The magnetization curve of a spin-(½, 1, ½) Heisenberg strip with three sites, one triangle and one pendant spin per cell

Each cell n ∈ ℤ has spins aₙ, bₙ and cₙ of lengths ½, 1 and ½ (ħ = 1), and

H = H₀ − h Sᶻ_total, with H₀ = Σₙ [aₙ·bₙ + 1.5 (aₙ·cₙ + cₙ·aₙ₊₁ + aₙ·aₙ₊₁)].

Bound M, the ground state's Sᶻ per cell, for h ≥ 0.

Bounds on energies, M and h are rounded outwards (lower ones down, upper ones up). Widths come from the printed bounds.

Let e(h) be the ground-state energy per cell. At h = 1, the translates of

K = a₁·b₁ + 1.5 a₁·c₁ + 1.5 c₁·a₂ + 1.5 a₁·a₂ − 0.75 aᶻ₁ − 0.25 aᶻ₂ − bᶻ₁ − cᶻ₁

add up to H. The lowest sectors of K begin at −1.729 for total Sᶻ = −½ (7 states), −2.803 for ½ (7), −2.819 for 3/2 (4) and −0.375 for 5/2 (1). So e(1) ≥ −2.819.

Below, L ≤ e comes in the same way from clusters of up to ten spins, with optimized weights. These are separate certificates, which are not printed, and L(1) = −2.6768 improves on the bound from K. A matrix-product state with ⟨H₀⟩ ≤ ε and magnetization m (both rounded safely) gives e ≤ U = ε − hm, rounded up. Reversing all spins shows that M ≥ 0 for h > 0. A ground state at h is a trial state at h′, so (h′ − h)M ≤ U(h) − L(h′), and the best h′ on each side gives the last column. A cluster certificate proves M = 2 for h > 5.599.

h | ε | m | U | L | proved M
0 | −1.6683 | 1 | −1.6683 | −1.6757 | within ±1.01
0.5 | −1.6683 | 1 | −2.1683 | −2.1728 | 0.985 to 1.017
1 | −1.6683 | 1 | −2.6683 | −2.6768 | 0.99 to 1.14
1.5 | −1.3709 | 1.2145 | −3.1926 | −3.235 | 1.03 to 1.41
2 | −1.1032 | 1.3712 | −3.8456 | −3.894 | 1.22 to 1.51
2.5 | −0.9295 | 1.4491 | −4.5522 | −4.616 | 1.31 to 1.55
3 | −0.7908 | 1.5 | −5.2908 | −5.362 | 1.39 to 1.59
3.5 | −0.6672 | 1.5373 | −6.0477 | −6.11 | 1.43 to 1.63
4 | −0.4694 | 1.59 | −6.8294 | −6.875 | 1.47 to 1.70
4.5 | −0.2041 | 1.6523 | −7.6394 | −7.677 | 1.52 to 1.77
5 | 0.183 | 1.7336 | −8.485 | −8.526 | 1.61 to 1.83
5.5 | 0.9724 | 1.8827 | −9.3824 | −9.4 | 1.71 to 1.99
6 | 1.625 | 2 | −10.375 | −10.375 | 2

The trial energy −1.6683 − h exceeds L(0) by at most 0.0074 and L(1) by at most 0.0085, so 1 − 0.0074/h ≤ M ≤ 1 + 0.0085/(1 − h) in between. For 0.25 ≤ h ≤ 0.75, this keeps M within 0.970 to 1.034, where 1 is 1/2 of saturation. The trial state at h = 0 has, averaged over n, ⟨aᶻₙ⟩ = −0.228, ⟨bᶻₙ⟩ = 0.834, ⟨cᶻₙ⟩ = 0.393, ⟨aₙ·bₙ⟩ = −0.769, ⟨aₙ·cₙ⟩ = −0.307, ⟨cₙ·aₙ₊₁⟩ = −0.307 and ⟨aₙ·aₙ₊₁⟩ = 0.015.

At h = 0.5, the rows 0 and 1 give (−1.6757 + 2.1683)/0.5 ≤ M ≤ (−2.1683 + 2.6768)/0.5. That interval depends on the cluster (a run of sites in the order a₁, b₁, c₁, a₂, …) as follows. The row a₁…a₂ beats the −2.819 of K on the same cluster, because K has simple weights in place of the optimal ones.

best of up to three clusters of each length, by the sum of both L | L(0) | L(1) | M(0.5) | width, as a part of saturation | time
a₁…a₂ | −2.12501 | −2.806 | 0.08 to 1.28 | 60% | 0.04 s
c₁…a₃ | −1.79 | −2.777 | 0.75 to 1.22 | 24% | 0.08 s
a₁…c₂ | −1.785 | −2.76 | 0.76 to 1.19 | 22% | 0.2 s
a₁…a₃ | −1.69 | −2.689 | 0.956 to 1.042 | 4.3% | 0.4 s
a₁…b₃ | −1.689 | −2.685 | 0.958 to 1.034 | 3.8% | 0.6 s
a₁…c₃ | −1.688 | −2.685 | 0.960 to 1.034 | 3.7% | 2 s
first table (up to 10 spins) | −1.6757 | −2.6768 | 0.985 to 1.017 | 1.6% | 4 s

The rounded table can't prove an exactly flat plateau, but it limits how wide one can be. A state of magnetization M has ⟨H₀⟩ ≥ L + hM for every row of the first table. To be a ground state it must lie at or below every trial energy, which is possible only between the fields listed here for chosen values of M.

M | ⟨H₀⟩ ≥ | lowest h | highest h
0 | −1.6757 | 0 | (−1.6683 + 1.6757)/1 ≤ 0.01
1 | −1.6728 | 0 | (−1.3709 + 1.6728)/(1.2145 − 1) ≤ 1.41